Two strictly correlated electrons in a triple dot

In the continuous plane, the density ρ is a sum of normalized Gaussians ∝ exp(−a|r − R|²) with centres R on the z axis: weight 0.5 with a = 1 at z = 0, weight 1 with a = 2 at z = 4 and weight 0.5 with a = 2 at z = 5.5. At distance d the two electrons repel with 1/d. V is the least mean repulsion of any plan, a joint distribution of their positions with density ρ.

Bounds on V are rounded outwards (lower ones down, upper ones up). Percentages come from the printed numbers.

Let s be the distance from the z axis. Each electron has ⟨z⟩ = 3.375, a variance of 4.48 in z, and ⟨s²⟩ = 0.313. The mean d² is at most about 4(4.48 + 0.313), which would need a fixed centre of mass. As 1/d is falling and convex in d², V ≥ 0.228, which misses by 32% of V (in percentages, the best upper bound below stands for V). Independent electrons would repel by 0.913 (uncertified).

Putting them on opposite sides of the axis keeps ρ and maximizes d² = (z − z′)² + (s + s′)², which leaves a transport problem in the half-plane of (z, s). On a mesh, a plan that pairs cells gives an upper bound. A bilinear Kantorovich potential with u(r) + u(r′) ≤ 1/d everywhere gives V ≥ ∫ρu. Both allow for the curvature of 1/d, at most 2/d³, inside the cells, and for the density beyond the mesh.
cells | V ≥ | V ≤ | gap/V | time
18×6 | 0.291 | 0.342 | 15% | 0.2 s
30×10 | 0.3282 | 0.3372 | 2.7% | 0.5 s
48×16 | 0.33337 | 0.33599 | 0.78% | 3 s
72×24 | 0.33454 | 0.33555 | 0.30% | 21 s
108×36 | 0.33494 | 0.33538 | 0.13% | 300 s

Moving the dots, with their shapes fixed (72×24 cells):
centres | V ≥ | V ≤
0, 1, 1.375 | 0.6303 | 0.6328
0, 2, 2.75 | 0.4904 | 0.4921
0, 6, 8.25 | 0.2517 | 0.2524

The rest is uncertified, from the finest mesh. For an electron at a given z, the table has the density per unit length, the mean number to its left, its partner's mean position and distance, u on and off the axis, and half the Hartree potential on the axis, which an independent partner would give. Only the potentials' slopes are comparable.
z | per length | number to the left | partner's z | distance | u, s = 0 | u, s = 0.4 | ½v_H
−1 | 0.10 | 0.04 | 4.0 | 5.1 | −0.146 | −0.147 | 0.42
−0.5 | 0.22 | 0.12 | 4.2 | 4.8 | −0.125 | −0.126 | 0.55
0 | 0.28 | 0.25 | 4.4 | 4.5 | −0.101 | −0.102 | 0.61
0.5 | 0.22 | 0.38 | 4.6 | 4.3 | −0.075 | −0.076 | 0.59
1 | 0.10 | 0.46 | 4.9 | 4.0 | −0.046 | −0.048 | 0.51
1.5 | 0.03 | 0.49 | 5.0 | 3.6 | −0.012 | −0.014 | 0.46
2 | 0.01 | 0.50 | 5.0 | 3.2 | 0.032 | 0.028 | 0.47
2.5 | 0.01 | 0.50 | 5.1 | 2.7 | 0.091 | 0.085 | 0.55
3 | 0.11 | 0.52 | 5.2 | 2.3 | 0.176 | 0.165 | 0.77
3.5 | 0.48 | 0.66 | 5.5 | 2.2 | 0.279 | 0.264 | 1.19
4 | 0.80 | 1.00 | 1.2 | 4.1 | 0.346 | 0.343 | 1.50
4.5 | 0.54 | 1.35 | 0.9 | 4.0 | 0.323 | 0.321 | 1.34
5 | 0.35 | 1.56 | 2.1 | 3.2 | 0.296 | 0.291 | 1.13
5.5 | 0.41 | 1.75 | 3.5 | 2.2 | 0.217 | 0.200 | 1.03
6 | 0.24 | 1.92 | 3.8 | 2.4 | 0.116 | 0.106 | 0.80

The plan has a correlation coefficient of −0.31 along the axis and −0.81 across it. Its mean d² is 12.8, against the limit of 19.2, and d has mean 3.38 and spread 1.2. With 1.47 electrons below z = 4.75, both lie on one side of it with probability 0.47; the least possible is 0.47, and independence gives 0.61.